The size of the ground state of a flat-bottomed well, from energies alone

In the continuum in three dimensions, H = −∇² + V(r) (ħ = 1, mass ½), with V(r) = −60e^(−r⁴). Without its wavefunction, bound the ground state's kinetic energy ⟨T⟩, ⟨r²⟩, ⟨1/r⟩, the probability P of r < 0.4, and the polarizability α, defined by the second-order shift −½αF² under a potential Fz. Each gap is relative to the middle of its interval.

Bounds are rounded outwards (lower ones down, upper ones up), and the least transition energy Δ is rounded down. Gaps and other percentages come from the printed numbers.

Validated node counts give −45.849056 < E < −45.849055 for the ground state, and put the lowest p level above −34.040786. So every dipole transition costs at least Δ = 11.8082. The Thomas–Reiche–Kuhn sum Σ(Eₙ − E)|⟨n|z|0⟩|² = 1 then gives ⟨r²⟩ ≤ 3/Δ ≤ 0.25407 and ⟨T⟩ ≥ 3Δ/4 ≥ 8.8561 (Bertlmann–Martin).

For any f, the ground-state energy E(δ) of H + δf is concave in δ, with slope ⟨f⟩ at 0. So ⟨f⟩ lies between (E(δ) − E)/δ and (E − E(−δ))/δ, which need only lower bounds on E(±δ) and the upper bound on E. A numerical wavefunction was used to choose the size of δ, but any δ gives valid bounds.

For f = T, which changes the mass:
δ | E(δ) above | lower | E(−δ) above | upper | gap
0.1 | −44.9744 | 8.74 | −46.7608 | 9.12 | 4.3%
0.02 | −45.671300 | 8.887 | −46.028287 | 8.962 | 0.84%
0.004 | −45.813388 | 8.916 | −45.884783 | 8.932 | 0.18%

For f = r², H − δf is unbounded below, which gives no upper bound:
δ | E(δ) above | lower
5 | −44.61680 | 0.2464
1 | −45.59702 | 0.2520
0.2 | −45.798412 | 0.25321

For f = 1/r:
δ | E(δ) above | lower | E(−δ) above | upper | gap
0.5 | −44.52208 | 2.653 | −47.21028 | 2.723 | 2.6%
0.1 | −45.58100 | 2.680 | −46.11849 | 2.695 | 0.56%
0.02 | −45.795334 | 2.6860 | −45.902832 | 2.6889 | 0.11%

For P, f is 1 inside r = 0.4 and 0 outside:
δ | E(δ) above | lower | E(−δ) above | upper | gap
2 | −45.0938 | 0.377 | −46.6496 | 0.401 | 6.2%
0.4 | −45.694407 | 0.3866 | −46.005515 | 0.3912 | 1.2%
0.08 | −45.817981 | 0.38842 | −45.880202 | 0.38934 | 0.24%

From ⟨T⟩ ≤ 8.932, Heisenberg's inequality gives ⟨r²⟩ ≥ 2.25/⟨T⟩ ≥ 0.25190, and its Coulomb version gives ⟨1/r⟩ ≤ √⟨T⟩ ≤ 2.9887. The first is exact for a Gaussian and the second for an exponential. At the uncertified true values, ⟨T⟩ ≈ 8.9244, ⟨r²⟩ ≈ 0.25352 and ⟨1/r⟩ ≈ 2.6874, these two inequalities miss by 0.55% and 11%, while the sum rule misses ⟨r²⟩ by 0.22% and ⟨T⟩ by 0.77%.

Altogether 0.25321 ≤ ⟨r²⟩ ≤ 0.25407. Since α = 2Σ|⟨n|z|0⟩|²/(Eₙ − E), Cauchy–Schwarz with the sum rule gives α ≥ ⟨r²⟩²/4.5 ≥ 0.014247 (Kirkwood), and replacing each denominator by Δ gives α ≤ 2⟨r²⟩/(3Δ) ≤ 0.014345.

The same steps for other parameters, each with its own small δ:
- V = −6e^(−r⁴) has Δ = 0.93243 and 0.6993 ≤ ⟨T⟩ ≤ 1.973, so 1.140 ≤ ⟨r²⟩ ≤ 3.218, which miss the uncertified 1.3694 by 17% and 135%. Concavity gives ⟨r²⟩ ≥ 1.360, so 0.411 ≤ α ≤ 2.31.
- V = −20e^(−r⁴) has Δ = 7.0348 and 5.276 ≤ ⟨T⟩ ≤ 5.329, so 0.4222 ≤ ⟨r²⟩ ≤ 0.4265, which miss the uncertified 0.42494 by 0.64% and 0.37%. Concavity gives ⟨r²⟩ ≥ 0.4241, so 0.0399 ≤ α ≤ 0.0405.
- V = −200e^(−r⁴) has Δ = 18.632 and 13.97 ≤ ⟨T⟩ ≤ 14.2, so 0.1584 ≤ ⟨r²⟩ ≤ 0.1611, which miss the uncertified 0.16034 by 1.2% and 0.47%. Concavity gives ⟨r²⟩ ≥ 0.1601, so 0.00569 ≤ α ≤ 0.00577.